The 3dσ level of NeH¹⁰⁺ at R = 0.5 bohr

An electron in ℝ³ has H = −½Δ − 10/r_A − 1/r_B in atomic units, with A and B fixed 0.5 apart. In ξ = (r_A+r_B)/0.5 and η = (r_B−r_A)/0.5, 3dσ has axial angular momentum m = 0, no node in ξ and 2 nodes in η. We enclose the 3dσ eigenvalue E.

Bounds are rounded outwards (lower ones down, upper ones up). Gaps and percentages come from the printed numbers, unless stated otherwise.

At R = 0 the level is the 3d state of charge 11, at −121/18. 1sσ, 2pσ and 3dσ never cross, so at large R they end at −50 (n = 1 on A), −25/2 (n = 2 on A) and −50/9 (n = 3 on A), 3dσ with parabolic numbers n₁ = 0, n₂ = 2. The united-atom series −121/18 − (484/567)R² estimates −6.936, without proof.

With E = −8p², 2r_Ar_B(H−E) splits into
X = −∂(ξ²−1)∂ + p²(ξ²−1) − 5.5ξ on ξ > 1 and Y = −∂(1−η²)∂ + p²(1−η²) − 4.5η on |η| < 1.
Let α be X's lowest eigenvalue, and β Y's third. Both grow with p, and they cancel at the p of 3dσ. So any p and λ with α ≥ λ ≥ −β prove E ≥ −8p², and the reverse inequalities prove the reverse.

For a lower bound take p = 0.94 and λ = −6.9, and put ν = 5.5/2p = 275/94 and x = 1.88(ξ−1). Expand in Laguerre functions, f = e^(−x/2) Σ cₖLₖ(x). X is the diagonal 3.76(k+1/2) − ν(ν−1) − 5.5, plus D†D with D = x d/dx + x/2 − 181/94. D†D is a sum of squares that link neighbouring k. Dropping the squares that reach k ≥ 3 can only lower X + 6.9. It leaves a diagonal tail ≥ 8.92 and this form, exact in the proof and rounded here:
−2.353c₀² + 1.407c₁² + 5.167c₂² + (1.926c₀ + c₁)² + (0.9255c₁ + 2c₂)².
Gaussian elimination, here and below on the exact form, gives the pivots 1.35 (c₀), 0.526 (c₁), 2.65 (c₂). Each negative one counts an eigenvalue under λ, and with no negative pivot, α ≥ −6.9.

On series Σ (2l+1)uₗPₗ(η) of Legendre polynomials, Y − 6.9 has the form Σ [(2l+1)(l²+l−11.4)uₗ² + 4.5(l+1)(uₗ−uₗ₊₁)² + 0.8836(l+1)(l+2)(uₗ−uₗ₊₂)²/(2l+3)]. Dropping the squares that reach l ≥ 6 leaves a tail ≥ 30.6 and this symmetric 6×6 band matrix:
l | diagonal | to l+1 | to l+2 | pivot
0 | −6.311 | −4.5 | −0.5891 | −6.31
1 | −13.64 | −9 | −1.060 | −10.4
2 | −2.396 | −13.5 | −1.515 | 4.72
3 | 38.72 | −18 | −1.964 | 5.02
4 | 119.4 | −22.5 | – | 22.0
5 | 229.1 | – | – | 184
With 2 negative pivots, β ≥ 6.9 and E ≥ −8(0.94)² ≥ −7.07.

For an upper bound keep every square, but set the coefficients with k ≥ 3 or l ≥ 6 to zero, which can only raise α and β. At p = 0.932, λ = −6.93 and ν = 1375/466, X + 6.93 gives
−2.462c₀² + 1.266c₁² + 4.994c₂² + (1.951c₀ + c₁)² + (0.9506c₁ + 2c₂)² + (−0.04936c₂)²,
which is about −0.75 at (c₀, c₁, c₂) = (6, −4, 1), so α < −6.93. Y − 6.93 gives Σ [(2l+1)(l²+l−11.43)uₗ² + 4.5(l+1)(uₗ−uₗ₊₁)² + 0.868624(l+1)(l+2)(uₗ−uₗ₊₂)²/(2l+3)]:
l | diagonal | to l+1 | to l+2 | pivot
0 | −6.351 | −4.5 | −0.5791 | −6.35
1 | −13.75 | −9 | −1.042 | −10.6
2 | −2.582 | −13.5 | −1.489 | 4.46
3 | 38.46 | −18 | −1.930 | 2.66
4 | 121.5 | −22.5 | – | −64.5
5 | 258.5 | – | – | 280
With 3 negative pivots, β < 6.93 and E < −6.94.

Keeping N Laguerre and L Legendre terms, and tuning p, gives these bounds on E. The spreads are the distances between the two bounds on α, and on β, at the true p.
N | L | α spread | β spread | lower | upper | gap/(−E) | time
0 | 0 | – | – | −37.7 | none | – | 9 ms
2 | 4 | 0.3 | 0.6 | −7.78 | −6.77 | 14% | 10 ms
3 | 6 | 5×10⁻⁵ | 0.002 | −6.9999 | −6.9979 | 0.029% | 8 ms
3 | 8 | 5×10⁻⁵ | 3×10⁻⁷ | −6.998054 | −6.997997 | 0.00081% | 8 ms
4 | 8 | 1×10⁻⁶ | 3×10⁻⁷ | −6.9980262 | −6.9980241 | 3.0×10⁻⁵% | 6 ms
5 | 10 | 1×10⁻⁷ | 1×10⁻¹¹ | −6.99802504 | −6.99802490 | 2.0×10⁻⁶% | 8 ms
The first row, with no squares, solves 2p + 2.75/p − 7.5625/p² = 4. With long cuts but one whole group of squares omitted, the bound is −22.1 without 4.5(1−η) (216% too low), −9.67 without D†D (38% too low) and −7.51 without p²(1−η²) (7.3% too low). The estimate −6.936 was 0.89% too high.

Uncertified, the eigenfunctions of X and Y for 3dσ have ⟨ξ⟩ = 2.538, ⟨ξ²⟩ = 7.645, ⟨η⟩ = −0.233 and ⟨η²⟩ = 0.560. So ⟨1/r_A⟩ = 4(2.538 − 0.233)/(7.645 − 0.560) = 1.30, ⟨1/r_B⟩ = 4(2.538 + 0.233)/(7.645 − 0.560) = 1.56. Their unrounded values give ⟨−½Δ⟩ = 7.58 and, by the virial theorem, dE/dR = −1.2.

Going through the components of 3d, cuts that reach a gap of 0.01% before rounding give:
level | ξ, η nodes | p | N | L | E
3dσ | 0, 2 | 0.94 | 3 | 7 | [−6.9981, −6.9979]
3dπ | 0, 1 | 0.92 | 3 | 6 | [−6.7517, −6.7512]
3dδ | 0, 0 | 0.91 | 2 | 5 | [−6.5609, −6.5607]
This proves 3dσ < 3dπ < 3dδ.